Quantum free energy of a double well coupled linearly to an oscillator at T = 1/3

With ħ and Boltzmann's constant 1, H = (p_x² + p_y²)/2 + V on the whole plane, and V = −3x² + (1/2)(−(1/2)x + y)² + x⁴. Bound F = −T ln Z, where Z = tr e^(−H/T).

Bounds are rounded outwards (lower ones down, upper ones up), and the gaps between them come from the printed numbers, unless stated otherwise.

Expanded, V = x⁴ − (23/8)x² − (1/2)xy + (1/2)y².

Take a Gaussian state centred at (39/40, 1/2) with covariances [7/40, 1/40; 1/40, 23/40] in position and [23/16, −1/16; −1/16, 9/16] in momentum. By Wick, ⟨x⁴⟩ ≈ 1.99372, ⟨x²⟩ ≈ 1.125625, ⟨xy⟩ ≈ 0.5125 and ⟨y²⟩ ≈ 0.8250, so ⟨H⟩ ≈ 1.00000 + 1.99372 − 3.23617 − 0.25625 + 0.41250 ≈ −0.0862. The covariances' product has eigenvalues (n + ½)² = 1/4, 103/320, and those Bose occupations give the entropy S = Σ[(n + 1)ln(n + 1) − n ln n] ≈ 0.2512. Any state has ⟨H⟩ − TS ≥ F (Gibbs–Bogoliubov), so F ≤ −0.1699.

Oscillator states |n,m⟩ of frequencies 3 and 1 about (1, 1/2) have ⟨H⟩ = (1/6)n² + (65/24)n + m − 7/48, whose lowest values are −0.146, 0.854, 1.854, 2.729, 2.854, 3.729. By Peierls's inequality their Boltzmann factors sum to at most Z, so all those with n, m ≤ 17 together give F ≤ −0.1629.

From below, V = (15/56)x² − (1/2)xy + (1/2)y² − 121/49 + P with P = (x² − 11/7)² ≥ 0. Dropping P lowers every level, and leaves a harmonic well with floor −121/49, Hessian [15/28, −1/2; −1/2, 1] and ω² = (43 − √953)/56, (43 + √953)/56. The floor plus Σ T ln(2 sinh(ω/2T)), about −2.46939 + 0.13790 + 0.56346, gives F ≥ −1.7681.

Golden–Thompson, tr e^(A+B) ≤ tr e^A e^B, puts F above its classical value: Z ≤ (T/2π) ∫e^(−V/T). The first factor is 0.0530516, and interval arithmetic puts the integral at most 1069.331, so F ≥ −1.3461.

Jensen's inequality for paths about their centroid (Feynman–Hibbs) smears V with variance 1/(12T) = 1/4 into x⁴ − (11/8)x² − (1/2)xy + (1/2)y² − 13/32. The same formula then bounds Z from below, with an integral of at least 35.395, so F ≤ −0.2100.

Another split, picked for its gap in a larger basis, is V = (17/8)x² − (1/2)xy + (1/2)y² − 25/4 + P with P = (x² − 5/2)². Now keep P, and let Π project on the harmonic well's states of few quanta. The levels of ΠHΠ bound F from above. Replacing P by the smaller PΠ(ΠPΠ)⁻¹ΠP (Bazley–Fox) bounds it from below, and changes only finitely many harmonic levels, so the rest sum exactly. Gaps are relative to the estimated mean energy above V's minimum, Δ ≈ 2.03.
quanta | states | F ≥ | F ≤ | gap/Δ | time
1 | 3 | −2.842 | 0.324 | 156% | <0.01 s
2 | 6 | −1.890 | −0.300 | 78% | <0.01 s
4 | 15 | −0.573 | −0.448 | 6.2% | <0.01 s
6 | 28 | −0.496 | −0.479 | 0.84% | <0.01 s
8 | 45 | −0.4930 | −0.4888 | 0.21% | 0.01 s
12 | 91 | −0.49195 | −0.49173 | 0.011% | 0.03 s
16 | 153 | −0.4919086 | −0.4918987 | 0.00049% | 0.1 s
22 | 276 | −0.4919062 | −0.4919059 | 1.5×10⁻⁵% | 0.3 s
With 28 states the first levels lie in [−0.362, −0.357], [−0.08, −0.03], [0.70, 0.76], [0.81, 0.86], [1.70, 1.77], [1.70, 1.80]. With the first split, 45 states would leave an unrounded gap of 19% of Δ. That split's harmonic bound beats the first row's lower bound.

These are the bounds on F over a range of temperatures, with each simple method's parameters chosen anew.
T | harmonic: F ≥ | classical: F ≥ | 276 states | Gaussian: F ≤ | Peierls: F ≤ | Hibbs: F ≤
2/3 | −2.224 | −1.398 | [−0.874, −0.873] | −0.333 | −0.387 | −0.784
1/3 | −1.769 | −1.347 | [−0.492, −0.491] | −0.169 | −0.162 | −0.210
1/6 | −1.651 | −1.564 | [−0.387, −0.386] | −0.152 | −0.147 | 0.140
1/12 | −1.625 | −1.791 | [−0.363, −0.362] | −0.152 | −0.147 | 1.115